Lowest level of a quantum-well structure with 450 meV barriers

In this cross-section the outer rectangles reach to infinity. The inner columns are 4, 3 and 5 nm wide, and the inner rows, from the top, 8 and 4 nm high.

  1   [2]  [3]   4    5
  6   [7]  [8]  [9]  10
 11  [12]  13  [14] [15]
 16   17   18   19   20

Brackets mark the well material, with V = 0 and effective mass m = 0.025. Elsewhere V = 450 meV and m = 0.067. Bound the lowest level E of −∇·c∇ + V in the plane, where c = (38.1/m) meV·nm², and its binding energy below the continuum of the quantum wells. Then bound the probabilities of some well-occupied rectangles.

Bounds, including those on the binding energy and probabilities, are rounded outwards (lower ones down, upper ones up). Gaps, binding energies and the probabilities' ranges come from the printed bounds.

In meV and nm, c = 1524 in the well and 568.7 outside. Motion along any one column or row costs at least that line's one-dimensional lowest level ε.

line | well widths | ε ≥
column 1, 6, 11, 16 | no well | 450
column 2, 7, 12, 17 | unbounded | 0
column 3, 8, 13, 18 | unbounded | 0
column 4, 9, 14, 19 | 12 nm | 47.4
column 5, 10, 15, 20 | 4 nm | 169.2
row 1, 2, 3, 4, 5 | 7 nm | 94.2
row 6, 7, 8, 9, 10 | 12 nm | 47.4
row 11, 12, 13, 14, 15 | 4 nm and unbounded | 0
row 16, 17, 18, 19, 20 | no well | 450

The outermost lines put the continuum's edge between 94.275 and 94.276. With ε as the potential along the other axis, and the smaller c throughout, the adiabatic bound is E ≥ 39.5 by columns and 56.2 by rows. Hard walls around a 7 nm strip give E ≤ 1524×π²/49 ≤ 307.0, too high to show binding.

Hersch's method gives each shared border its own number p, and adds p∫ψ² over that border to the energy on one side and −p∫ψ² on the other, which changes nothing in total. Each rectangle then separates into intervals with these Robin coefficients at their ends (c∂ψ/∂n + pψ = 0), and E is at least the lowest rectangle's level. The table gives each interval's two coefficients and its ground state, with rounded constants and coordinates measured within the rectangle, and adds up the exact levels, each rounded down.

rectangle | x ends: ground state | y ends: ground state | level ≥
1 | (open, −450): exp(0.791x) | (−20, open): exp(−0.0352y) | 450 − 356.2 − 0.8 = 93.0
2 | (450, 30): cos(0.242x − 0.89) | (−70, open): exp(−0.0459y) | 88.9 − 3.3 = 85.6
3 | (−30, 400): cos(0.246x + 0.080) | (−100, open): exp(−0.0656y) | 92.2 − 6.6 = 85.6
4 | (−400, 310): cosh(0.704(5−x) + 1.0) | (−210, open): exp(−0.369y) | 450 − 281.5 − 77.6 = 90.9
5 | (−310, open): exp(−0.545x) | (−330, open): exp(−0.580y) | 450 − 169.0 − 191.6 = 89.4
6 | (open, −460): exp(0.809x) | (80, 20): cos(0.134y − 0.81) | 450 − 372.2 + 10.1 = 87.9
7 | (460, −90): sin(0.179x + 0.54) | (320, 70): cos(0.154y − 0.94) | 48.9 + 35.9 = 84.8
8 | (90, 50): cos(0.173x − 0.33) | (310, 100): cos(0.161y − 0.90) | 45.3 + 39.5 = 84.8
9 | (−50, 430): sin(0.168(5−x) + 0.54) | (210, 210): cos(0.170y − 0.68) | 43.0 + 44.1 = 87.1
10 | (−430, open): exp(−0.756x) | (−140, 330): sinh(0.242(8−y) + 0.44) | 450 − 325.2 − 33.4 = 91.4
11 | (open, −460): exp(0.809x) | (320, −80): sin(0.129y + 0.23) | 450 − 372.2 + 9.5 = 87.3
12 | (460, 200): cos(0.300x − 0.79) | (510, −320): sinh(0.184y + 0.62) | 137.2 − 51.4 = 85.8
13 | (−200, −250): cosh(0.574x − 0.71) | (240, −310): cosh(0.547y + 1.0) | 450 − 187.5 − 170.1 = 92.4
14 | (250, 230): cos(0.236x − 0.61) | (480, −210): sin(0.0268y + 0.085) | 84.5 + 1.0 = 85.5
15 | (−230, open): exp(−0.151x) | (450, 140): cos(0.281y − 0.81) | −34.8 + 120.6 = 85.8
16 | (open, −320): exp(0.563x) | (open, −320): exp(0.563y) | 450 − 180.1 − 180.1 = 89.8
17 | (320, 280): cos(0.438x − 0.91) | (open, −510): exp(0.897y) | 450 + 109.1 − 457.4 = 101.7
18 | (−280, −310): cosh(0.678x − 0.92) | (open, −240): exp(0.422y) | 450 − 261.2 − 101.3 = 87.5
19 | (310, 70): sin(0.294x + 0.50) | (open, −480): exp(0.844y) | 450 + 49.2 − 405.2 = 94.0
20 | (−70, open): exp(−0.123x) | (open, −450): exp(0.791y) | 450 − 8.7 − 356.2 = 85.1

Hence E ≥ 84.8, set by rectangles 7 and 8. Subdividing tightens this. Each row below uses the optimal p on its grid for the lower bound, and Rayleigh–Ritz with piecewise biquadratic functions for the upper one. Those end in exponential tails.

parts per inner side | per open side | numbers p | lower | upper | gap/binding | time
1 | 1 | 31 | 86.15 | 98.00 | 298% | 6 ms
2 | 2 | 142 | 89.40 | 90.88 | 37% | 30 ms
4 | 4 | 604 | 90.03 | 90.35 | 8.0% | 60 ms
8 | 8 | 2488 | 90.218 | 90.298 | 2.0% | 0.3 s
16 | 17 | 10676 | 90.271 | 90.293 | 0.55% | 1.5 s

It binds by 3.982 to 4.005 meV (the table divides by the first), where the adiabatic bound allows 38.1 and the certificate 9.5.

Add a potential ±v where the ground state has probability P. As a trial state it gives E(±v) ≤ E ± vP, so with E ≤ 90.293, Hersch's lower bounds on E(+v) and E(−v) confine P.

place | v | E(+v) ≥ | E(−v) ≥ | proved range of P | best trial state
2 | 5 | 91.320 | 88.945 | 20.5% to 27.0% | 23.8%
3 | 5 | 91.049 | 89.306 | 15.1% to 19.8% | 17.5%
8 | 5 | 90.996 | 89.390 | 14.0% to 18.1% | 16.0%
9 | 5 | 90.947 | 89.420 | 13.0% to 17.5% | 15.2%
the barrier | 5 | 90.606 | 89.825 | 6.2% to 9.4% | 7.8%